Slowest relaxation of a stirred mixture of 4 species

N particles react by
2A ⇌ A + D, k = 1 forward, 1 back
2A ⇌ 2B, k = 1 forward, 1 back
A + B ⇌ B + D, k = 1 forward, 1 back
A + B ⇌ 2D, k = 1 forward, 1 back
A + D ⇌ 2C, k = 1 forward, 9 back
B + C ⇌ 2C, k = 1 forward, 3 back
2C ⇌ C + D, k = 3 forward, 1 back
at rates k·nn′/N, or k·n(n − 1)/N for like reactants. Bound the master equation's least nonzero decay rate Δ, over all compositions, as N → ∞.

All bounds are rounded outwards (lower ones down, upper ones up). The percentage width comes from the printed bounds.

Write dp/dt = −Hp/N. Detailed balance holds at A:B:C:D = 3:3:1:3, so H is similar to a sum of positive terms hᵢⱼ, one for each pair of particles. Two particles: H = [[4,−1,−2,0,0,0], [−2,2,0,0,−18,0], [−2,0,2,0,0,0], [0,0,0,1,−6,0], [0,−1,0,−1,30,−1], [0,0,0,0,−6,1]] on AA,AD,BB,BC,CC,CD; H = [[2,−1,−2], [−1,1,0], [−1,0,2]] on AB,BD,DD; and H = 0 on any other pair. So a pair term has norm at most 31.022.

Upper bounds. The fractions obey a′ = −3a² − 2ab + 2b² + bd + 9c² + d², b′ = 2a² − ab − 2b² − bc + 3c² + d², c′ = 2ad + bc − 24c² + cd, d′ = a² + 3ab − 2ad − bd + 12c² − cd − 2d². Near an equilibrium, linear observables are eigenfunctions up to an error of order 1/√N, so each nonzero eigenvalue x of the linearized dynamics is at least Δ. Its matrix is minus the Jacobian. For example, by composition A:B:C:D,
3:3:1:3 has [[24,−9,−18,−9], [−9,16,−3,−6], [−6,−1,42,−7], [−9,−6,−21,22]]/10, x(50x³ − 520x² + 1706x − 1767) = 0, so Δ ≤ 2.188.

Lower bounds. H² sums products of pair terms that coincide (≥ 0), share one particle (T) or are disjoint (R ≥ 0). If T + tR ≥ κH for n particles and some fixed t, averaging over the n-subsets of N particles gives T + tR(n − 3)/(N − 3) ≥ κH(N − 2)/(n − 2). For large N the left side is at most H², so Δ ≥ κ/(n − 2).

Lower bounds on Δ as n grows. Knabe's version uses only the n-particle gap ε and the pair term's norm, and the other columns are κ/(n − 2):
n | largest matrix | gap ε of H ≥ | Knabe (ε − 31.022)/(n − 2) | t = 0 | t = 1 | t = 100 | seconds
3 | 20 | 0.8861 | none | fails (≈ −2.4) | fails (≈ −2.4) | fails (≈ −2.4) | 0.02
4 | 35 | 1.653 | none | fails (≈ −1.0) | fails (≈ −0.76) | 1.03 | 0.03
5 | 56 | 2.514 | none | fails (≈ −0.65) | fails (≈ −0.32) | 2.095 | 0.03
7 | 120 | 4.636 | none | fails (≈ −0.35) | 0.0748 | 2.157 | 0.07
10 | 286 | 8.94 | none | fails (≈ −0.17) | 0.449 | 2.175 | 0.3

So 2.175 ≤ Δ ≤ 2.188, a width of 0.59% of the upper bound. A worst state (uncertified) at n = 10, t = 100 has mean composition 27:34:10:29%, against 30:30:10:30% for the best equilibrium above.